Testing eight moments of two boson modes

The a are boson annihilation operators. Does any state have these means?
  (a) ⟨a₂⟩ = 0, ⟨a₁†a₁⟩ = 0.4, ⟨a₂†a₂⟩ = 0.1, ⟨a₂†²a₁⟩ = 0.5, ⟨a₂†³a₁⟩ = 0.3, ⟨a₁†a₁a₂⟩ = −0.7, ⟨a₂†²a₂²⟩ = 0.2, ⟨a₁†a₂†a₁a₂⟩ = 0.3
  (b) ⟨a₂⟩ = −0.1, ⟨a₁†a₁⟩ = 0.8, ⟨a₂†a₂⟩ = 0.1, ⟨a₂†²a₁⟩ = 0.3, ⟨a₂†³a₁⟩ = 0.8, ⟨a₁†a₁a₂⟩ = 0.5, ⟨a₂†²a₂²⟩ = 0, ⟨a₁†a₂†a₁a₂⟩ = 0.2
  (c) ⟨a₂⟩ = −0.2, ⟨a₁†a₁⟩ = 1.05, ⟨a₂†a₂⟩ = 0.45, ⟨a₂†²a₁⟩ = 0.2, ⟨a₂†³a₁⟩ = 0, ⟨a₁†a₁a₂⟩ = −0.1, ⟨a₂†²a₂²⟩ = 0.2, ⟨a₁†a₂†a₁a₂⟩ = 0.05
  (d) ⟨a₂⟩ = 0.2, ⟨a₁†a₁⟩ = 1.7, ⟨a₂†a₂⟩ = 0.5, ⟨a₂†²a₁⟩ = 0, ⟨a₂†³a₁⟩ = 0.7, ⟨a₁†a₁a₂⟩ = 0.9, ⟨a₂†²a₂²⟩ = 0.2, ⟨a₁†a₂†a₁a₂⟩ = 0

(a) For A = x₁·a₁† + x₂·a₁†a₂ + x₃·a₂†² with real x, every state has ⟨A†A⟩ = xᵀMx ≥ 0. Here Mᵢⱼ is the real part of ⟨Oᵢ†Oⱼ⟩, for the operators O in A. The given means are real, so the adjoint of each operator has the same mean:
  M₁₁ = 1 + ⟨a₁†a₁⟩; M₁₂ = ⟨a₂⟩ + ⟨a₁†a₁a₂⟩; M₁₃ = ⟨a₂†²a₁⟩
  M₂₂ = ⟨a₂†a₂⟩ + ⟨a₁†a₂†a₁a₂⟩; M₂₃ = ⟨a₂†³a₁⟩
  M₃₃ = 2 + 4⟨a₂†a₂⟩ + ⟨a₂†²a₂²⟩
With the given numbers, M = [[1.4, −0.7, 0.5], [−0.7, 0.4, 0.3], [0.5, 0.3, 2.6]]. No principal 2 × 2 minor is negative. Completing squares,
  10xᵀMx = (1/4)(−7x₁ + 4x₂ + 3x₃)² + (1/28)(7x₁ + 41x₃)² − (254/7)x₃².

The squared forms are independent, so a negative coefficient makes xᵀMx negative for some x, and no state has these means. For example, A = 2a₁† + 3a₁†a₂ − a₂†² demands 6 + 12⟨a₂⟩ + 4⟨a₁†a₁⟩ + 13⟨a₂†a₂⟩ − 4⟨a₂†²a₁⟩ + 12⟨a₁†a₁a₂⟩ − 6⟨a₂†³a₁⟩ + 9⟨a₁†a₂†a₁a₂⟩ + ⟨a₂†²a₂²⟩ ≥ 0, but 6 + 4·0.4 + 13·0.1 − 4·0.5 + 12·(−0.7) − 6·0.3 + 9·0.3 + 0.2 = −0.4.

(b) With the given numbers, M = [[1.8, 0.4, 0.3], [0.4, 0.3, 0.8], [0.3, 0.8, 2.4]]. Completing squares,
  10xᵀMx = (1/3)(4x₁ + 3x₂ + 8x₃)² + (1/24)(−23x₁ + 8x₃)² − (75/8)x₁².

No state has these means: A = a₁† − 6a₁†a₂ + 2a₂†² demands 9 − 12⟨a₂⟩ + ⟨a₁†a₁⟩ + 52⟨a₂†a₂⟩ + 4⟨a₂†²a₁⟩ − 12⟨a₁†a₁a₂⟩ − 24⟨a₂†³a₁⟩ + 36⟨a₁†a₂†a₁a₂⟩ + 4⟨a₂†²a₂²⟩ ≥ 0, but 9 − 12·(−0.1) + 0.8 + 52·0.1 + 4·0.3 − 12·0.5 − 24·0.8 + 36·0.2 = −0.6.

(c) With the given numbers, M = [[2.05, −0.3, 0.2], [−0.3, 0.5, 0], [0.2, 0, 4]]. Completing squares,
  20xᵀMx = (2/5)(−3x₁ + 5x₂)² + (1/5)(x₁ + 20x₃)² + (186/5)x₁².

No square has a negative coefficient, which proves nothing by itself. But the means are those of (−1 + 2a₁† − 2a₂† − a₁†a₂† + 2a₁†² + a₂†²)|0⟩, of squared norm 20.

(d) With the given numbers, M = [[2.7, 1.1, 0], [1.1, 0.5, 0.7], [0, 0.7, 4.2]]. Completing squares,
  10xᵀMx = (7/6)(x₂ + 6x₃)² + (1/138)(66x₁ + 23x₂)² − (105/23)x₁².

No state has these means: A = 2a₁† − 4a₁†a₂ + a₂†² demands 6 − 16⟨a₂⟩ + 4⟨a₁†a₁⟩ + 20⟨a₂†a₂⟩ + 4⟨a₂†²a₁⟩ − 16⟨a₁†a₁a₂⟩ − 8⟨a₂†³a₁⟩ + 16⟨a₁†a₂†a₁a₂⟩ + ⟨a₂†²a₂²⟩ ≥ 0, but 6 − 16·0.2 + 4·1.7 + 20·0.5 − 16·0.9 − 8·0.7 + 0.2 = −0.2.